Exactly solvable pieces for the spin-3/2 Heisenberg model on a modulated square lattice, J = (−2/3, 1/3, 1, 1)

Spins 3/2 sit on an infinite square lattice with a periodic pattern of couplings. Its 2D cell has four sites (A1, A2, B1, B2), and B1(−1,0) is B1 shifted by (−1,0) cells. Each cell's eight bonds form four symmetry classes:
class 1, J₁ = −2/3: A1–A2 (making dimers)
class 2, J₂ = 1/3: A1–B1, A1–B1(−1,0), A2–B2, A2–B2(−1,0) (making chains)
class 3, J₃ = 1: A1–B2(0,1), A2–B1(−1,−1) (making dimers)
class 4, J₄ = 1: B1–B2 (making dimers)
H = Σ J Sᵢ·Sⱼ counts each bond once, with ħ = 1. Bound the ground-state energy per site, e.

Decimal bounds are rounded outwards (lower ones down, upper ones up). Gaps and percentages come from the printed numbers.

Let cₖ be the mean of ⟨S·S⟩ over class k. The classes have 1/4, 1, 1/2 and 1/4 bonds per site, so e = −(1/6)c₁ + (1/3)c₂ + (1/2)c₃ + (1/4)c₄. An operator inequality on a small piece, averaged over its symmetry copies, constrains c₁, c₂, c₃ and c₄ in any state. Minimizing e under such constraints gives a lower bound. A piece's sites are numbered as listed, and a sum of spins shares its letter with its quantum number.

Single bonds allow −15/4 ≤ c₁, c₂, c₃, c₄ ≤ 9/4, so e ≥ −71/16, with the optimum c = (9/4, −15/4, −15/4, −15/4).

Stars.
(a) On the two-arm star {A1, B1, B2(0,1)}, K = S₂+S₃ and T = S₁+K give S₁·K = (1/2)T(T+1) − (1/2)K(K+1) − 15/8, with minimum −6 at (K, T) = (3, 3/2) (next −9/2 at (2, 1/2), then −7/2 at (3, 5/2)). Its bonds 1–2 (class 2) and 1–3 (class 3) give c₂ + c₃ ≥ −6, which the last optimum's −15/2 violates.
(b) The two-arm star {B1, B2, A2(1,1)} has the levels of (a). Its bonds 1–3 (class 3) and 1–2 (class 4) give c₃ + c₄ ≥ −6, which the last optimum's −15/2 violates.
(c) On the three-arm star {A1, B1, B1(−1,0), B2(0,1)}, K = S₂+S₃+S₄ and T = S₁+K give S₁·K = (1/2)T(T+1) − (1/2)K(K+1) − 15/8, with minimum −33/4 at (K, T) = (9/2, 3) (next −27/4 at (7/2, 2), then −21/4 at (5/2, 1)). Its bonds 1–2, 1–3 (class 2) and 1–4 (class 3) give 2c₂ + c₃ ≥ −33/4, which the last optimum's −45/4 violates.
By c₁ ≤ 9/4, (a), (b) and (c), e = (1/6)(−c₁) + (1/6)(c₂ + c₃) + (1/4)(c₃ + c₄) + (1/12)(2c₂ + c₃) ≥ −3/8 − 1 − 3/2 − 11/16 = −57/16, now at c = (9/4, −9/4, −15/4, −9/4).

Complete multipartite pieces.
(d) On the square {A1, A2(0,1), B1(−1,0), B2(0,1)} (opposite corners first), K = S₁+S₂, L = S₃+S₄ and T = K+L give K·L = (1/2)T(T+1) − (1/2)L(L+1) − (1/2)K(K+1), with minimum −12 at (K, L, T) = (3, 3, 0) (next −11 at (3, 3, 1)). Its bonds 1–3, 2–4 (class 2) and 1–4, 2–3 (class 3) give 2c₂ + 2c₃ ≥ −12, which the last optimum's −12 just meets.
They gain nothing, as c = (9/4, −9/4, −15/4, −9/4) still satisfies both inequalities kept for these pieces. The other is c₁ + 2c₂ + c₄ ≥ −12, from equal weights on the square {A1, B2, A2, B1} (opposite corners first).

Trial states give upper bounds.
Point the spins in a plane, with A1 at 0°, A2 at 60°, B1 at 135°, B2 at 285°, and turn them by 0° and 255° per cell along the two axes. Then c₁ = (9/4)cos 60°, c₂ = (9/4)cos 135°, c₃ = (9/4)cos 180° and c₄ = (9/4)cos 150°, so e ≤ −2.3299.
Put B2 down and A1, A2 and B1 up, reversing with each step along the first axis. Then 0 of 1, 2 of 4, 2 of 2 and 1 of 1 bonds are antiparallel, so c = (9/4, 0, −9/4, −9/4) and e ≤ −33/16 = −2.0625.
On each antiparallel bond of class 3 or 4, with i up and j down, now apply exp(−2iθ SˣᵢSʸⱼ), and write s = sin θ, u = cos θ. These gates commute, and a partner of spin S shortens a site's mean spin by u^(2S). Summing 2S over a site's partners gives m = 3 (A1, A2) and 6 (B1, B2). With g = uᵐ⁻¹, a gated bond's ⟨S·S⟩ is multiplied by gᵢgⱼ + s(gᵢ + gⱼ), and any other's by u^(2S) for each partner that its ends don't share:
  c₁ = (9/4)u⁶
  c₂ = 0
  c₃ = −(9/4)u⁷ − (9/4)su² − (9/4)su⁵
  c₄ = −(9/4)u¹⁰ − (9/2)su⁵
At s = 0.19, c ≈ (2.0150, 0, −2.7803, −2.6521) and e ≤ −2.3890.
Or isolate the bonds {A1, B2(0,1)} and {A2, B1(−1,−1)}, repeated in every cell. Rotation-averaged ground states make all other bonds vanish. So e ≤ (−2 × 15/4)/4 = −15/8 = −1.875.

Each row keeps the pieces above it, except in the last column. Gaps run from the exact fractions above to the −2.3890 of the gated state, relative to its magnitude.
pieces added | inequalities kept for these pieces (the strongest for each left side) | e ≥ | gap | e ≥ from these and single bonds
single bonds | 8 | −4.4375 | 86% | −4.4375
stars | 13 | −3.5625 | 49% | −3.5625
complete multipartite pieces | 2 | −3.5625 | 49% | −3.9375
The last column also rests on:
  for complete multipartite pieces, e = (1/6)(−c₁) + (1/6)c₃ + (1/4)c₄ + (1/6)(2c₂ + 2c₃) ≥ −3/8 − 5/8 − 15/16 − 2 = −63/16
Of the inequalities kept in all rows together, ten aren't printed above, as no bound in the table needs them.

So −3.5625 ≤ e ≤ −2.3890. The gated state leaves slack 0.2350 in c₁ ≤ 9/4, 3.2197 in (a), 0.5676 in (b) and 5.4697 in (c). Multiplied by 1/6, 1/6, 1/4 and 1/12, that is 3%, 46%, 12% and 39% of the gap of 1.1735. With e ≤ −2.3890, single bonds and the lettered inequalities force c₂ ≤ 1.271; c₃ ≤ 0.347.